Saturation field of competing exchange on the stacked triangular lattice, J = (1, −2)

Spins 1/2 sit on the infinite stacked triangular lattice (identical layers directly above each other). Its 3D cell has one site (A), and A(1,0,0) is A shifted by (1,0,0) cells. Each cell's four bonds form two symmetry classes:
class 1, J₁ = 1: A–A(1,0,0), A–A(0,1,0), A–A(1,−1,0) (in a layer, making sheets)
class 2, J₂ = −2: A–A(0,0,1) (between layers, making chains)
H = Σ J Sᵢ·Sⱼ − h Σ Sᶻᵢ counts each bond once, with ħ = 1. Bound h*, the least h at which the fully polarized state is a ground state.

Bounds are rounded outwards (lower ones down, upper ones up), and a tiny safety margin can shift even round values. Gaps come from the printed bounds.

Let p₁, p₂ average the singlet projector Π = 1/4 − S·S by class, and n average ν = 1/2 − Sᶻ. A cell's energy exceeds the polarized state's by −3p₁ + 2p₂ + hn. Since 0 ≤ Πᵢⱼ ≤ νᵢ + νⱼ, and the antiferromagnetic couplings sum to 6 at A, h* ≤ 6.

Give a magnon, or one flipped spin, the amplitudes u = 1 on A, changing sign with each step along the second axis. A bond's Π is then (Δu)²/2, and by class Σ(Δu)² is 2 × 2² = 8 and 0. So h* ≥ 8/(2 × 1) = 4.

This optimized state lies below the polarized one for h under its entry, by interval arithmetic.
state | h* ≥
one magnon, with Bloch phases (120°, −120°, 0°) per cell | 4.500
A search for compact bound states of two, three or four magnons found none that beats one magnon.

Spread the coefficients of −3p₁ + 2p₂ + hn over a cluster to make an operator W, perhaps with added terms whose weights cancel over equivalent places. If W ≥ 0, then summing its symmetry copies shows that no state lies below the polarized one, so h* ≤ h. Here is one of 6 clusters tried with tuned weights, the best trade-off of bound and simplicity in its size range:
I, a class-2 bond with three of its 14 neighbours: A, A(0,0,1), A(−1,0,0), A(0,−1,0), A(−1,1,0)
The table has the best h at which a search by Newton's method certified each, to 0.001, with the number of free weights in brackets.
cluster | sites | equal weights | tuned weights | added pair terms | added three-site terms | gap relative to 4.500 | seconds
I | 5 | 6.001 | 4.501 (5) | 4.501 (11) | 4.501 (21) | 0.022% | 0.4

At h = 4.51, number the sites of I from 1 to 5 and share out these weights evenly:
Π, class 1, total −3: −1 over 1–3; −1 over 1–4, 1–5; −1 over 3–4, 3–5
Π, class 2, total 2: 2 over 1–2
ν, total 4.51: 1.502 over 1; 0.002 over 2; 1.502 over 3; 1.504 over 4, 5
With 1 to 5 flipped spins, W's lowest levels are 0.0020, 0.18, 0.73, 1.7, 4.5. Interval Cholesky factorization proves W ≥ 0.0019 outside the polarized state, where it vanishes, so h* ≤ 4.51. The table's 4.501 comes from a separate certificate at that h, with the weights tuned to seven decimals.

The best upper bound is the table's entry for I with tuned weights, whose certificate isn't printed. So 4.500 ≤ h* ≤ 4.501. The two sides are only 0.001 apart.